The monomer–dimer gas on the floret pentagonal lattice with two types of bond

The infinite floret pentagonal lattice has sites A to I in each cell (r₁,r₂). With a bare letter meaning cell 0, the bonds of type 1 are the translates of A–B, A–D, A–I(0,−1), B–H(1,−1), C–F(−1,0), C–H(0,−1), D–H, E–F, E–H, F–G, G–H(1,0) and H–I; those of type 2 are the translates of B–E, C–D and G–I. Dimers cover bonds, no two sharing a site, with activity z on type 1 and 2z on type 2, where z = 1. Bound the pressure p = lim (ln Z)/N per site.

Bounds are rounded outwards (lower ones down, upper ones up). Gaps and percentages come from the printed numbers.

By Heilmann–Lieb the matching polynomial's roots are real, with squares x ≤ 4×5 = 20, as a path continues along bonds of total weight at most 5. So p is the mean of g(x) = ½ ln(1 + x), whose derivatives alternate in sign. By Godsil, ⟨xᵏ⟩ counts closed walks of length 2k on the tree of self-avoiding paths, each outward step weighted by its activity over z.

From A or F, the paths of 1, 2, … steps weigh 3, 9, 27, 87, 204, and the closed walks of 2, 4, … steps 3, 3² + 3×3 = 18, 3³ + 2×3×9 + 3×3² + 27 = 135, then 1158 and 10833.
From B, C, D, E, G or I, the paths of 1, 2, … steps weigh 4, 11, 35, 90, 242, and the closed walks of 2, 4, … steps 4, 4² + 2 + 5 + 2×2 = 27, 4³ + 2×4×11 + 2² + 5² + 2×2² + 35 = 224, then 2071 and 20328.
From H, the paths of 1, 2, … steps weigh 6, 18, 36, 120, 336, and the closed walks of 2, 4, … steps 6, 6² + 6×3 = 54, 6³ + 2×6×18 + 6×3² + 36 = 522, then 5214 and 53202.
With six rings of 5 bonds per cell, of total weight 12, the mean first departs from that on the tree of all non-reversing paths at k = 5: 21884 − 10×12/9 = 65612/3.

For k = 0, 1, …, the moments mₖ = ⟨xᵏ⟩ begin 1, 4, 28, 712/3, 6652/3, 65612/3, 222876, 2320112. The means of (20 − x)xᵏ begin 16, 52, 968/3, 7588/3, 22476, 643612/3.

A Gauss, Radau or Lobatto rule replaces the spectrum by a few weighted nodes with the same moments up to order K, fixing none, one or both ends of x's range as nodes. The others are the roots of a polynomial that is orthogonal under the weight which vanishes at those ends. The rule integrates a Hermite interpolant of g, whose remainder has one sign, so rules with a node at 0 give lower bounds and the others upper bounds.
K = 1: Lobatto gives (4/5) g(0) + (1/5) g(20), so p ≥ 0.304.
   Gauss gives g(4), so p ≤ 0.805.
K = 2: Radau gives (3/7) g(0) + (4/7) g(7), so p ≥ 0.594.
   Radau gives (64/67) g(13/4) + (3/67) g(20) ≈ 0.6911 + 0.0682, so p ≤ 0.760.
K = 3: Lobatto gives (461/1210) g(0) + 0.6075 g(242/39) + (31/2690) g(20) ≈ 0 + 0.5998 + 0.0175, so p ≥ 0.617.
   Gauss, from the roots of 9x² − 94x + 124, gives 0.66636 g((47 − √1093)/9) + 0.33364 g((47 + √1093)/9) ≈ 0.3117 + 0.3824, so p ≤ 0.695.
K = 4: Radau, from the roots of 93x² − 1251x + 3239, gives (839/3239) g(0) + 0.52293 g(3.500) + 0.21804 g(9.952) ≈ 0 + 0.393 + 0.261, so p ≥ 0.654.
   Radau, from the roots of 1383x² − 13326x + 15419, gives 0.6224 g(1.345) + 0.3748 g(8.291) + 0.002777 g(20) ≈ 0.2652 + 0.4177 + 0.0042, so p ≤ 0.688.
K = 5: Lobatto, from the roots of 15419x² − 198349x + 480785, gives 0.2448 g(0) + 0.5128 g(3.240) + 0.2419 g(9.624) + 0.0005372 g(20) ≈ 0 + 0.370 + 0.286 + 0.001, so p ≥ 0.657.
   Gauss, from the roots of 2517x³ − 40131x² + 153183x − 86432, gives 0.4296 g(0.6803) + 0.4010 g(4.844) + 0.1694 g(10.42) ≈ 0.1115 + 0.3540 + 0.2063, so p ≤ 0.672.
K = 6: Radau, from the roots of 21608x³ − 411905x² + 2221519x − 3088971, gives 0.1968 g(0) + 0.39545 g(2.1527) + 0.27014 g(6.2015) + 0.137595 g(10.7084) ≈ 0 + 0.22704 + 0.26667 + 0.16926, so p ≥ 0.6629.
   Radau, from the roots of 1765207x³ − 27142310x² + 97773391x − 49443409, gives 0.40514 g(0.6025) + 0.40991 g(4.545) + 0.18483 g(10.23) + 0.00011757 g(20) ≈ 0.0955 + 0.3511 + 0.2235 + 0.0002, so p ≤ 0.6703.

Gaps are relative to the last row's midpoint, p ≈ 0.666, and some odd K are skipped.
K | p ≥ | p ≤ | gap/p
6 | 0.6629 | 0.6703 | 1.1%
7 | 0.6636 | 0.6674 | 0.57%
8 | 0.6651 | 0.6670 | 0.29%
10 | 0.66572 | 0.66618 | 0.069%
12 | 0.66586 | 0.66599 | 0.020%
14 | 0.665895 | 0.665930 | 0.0053%
These rules and 14 exact moments took 0.5 s. The Mayer series begins 2 − 7 + 356/9 − 1663/6 ≈ −242.6, with growing terms. Over a range of z, K = 8 gives:
z | p ≥ | p ≤
1/4 | 0.301238 | 0.301255
1/2 | 0.46275 | 0.46300
1 | 0.6651 | 0.6670
2 | 0.9009 | 0.9090
4 | 1.160 | 1.184
10 | 1.525 | 1.587

The covered share of the sites is ρ = ⟨zx/(1 + zx)⟩. Its derivatives in x alternate too, and the rules without the top node are Padé approximants. These are the first few.
ρ ≤ 4z/(1 + 4z) = 0.8000
ρ ≥ 4z/(1 + 7z) = 0.5000
ρ ≤ (36z + 124z²)/(9 + 94z + 124z²) ≤ 0.7049
ρ ≥ (372z + 2400z²)/(93 + 1251z + 3239z²) ≥ 0.6048
ρ ≤ (10068z + 90048z² + 86432z³)/(2517 + 40131z + 153183z² + 86432z³) ≤ 0.6610
K = 14 gives 0.64040 ≤ ρ ≤ 0.64069. The Bethe approximation, which ignores rings, gives p ≈ 0.66622, and that lies 0.044% of p above the upper bound.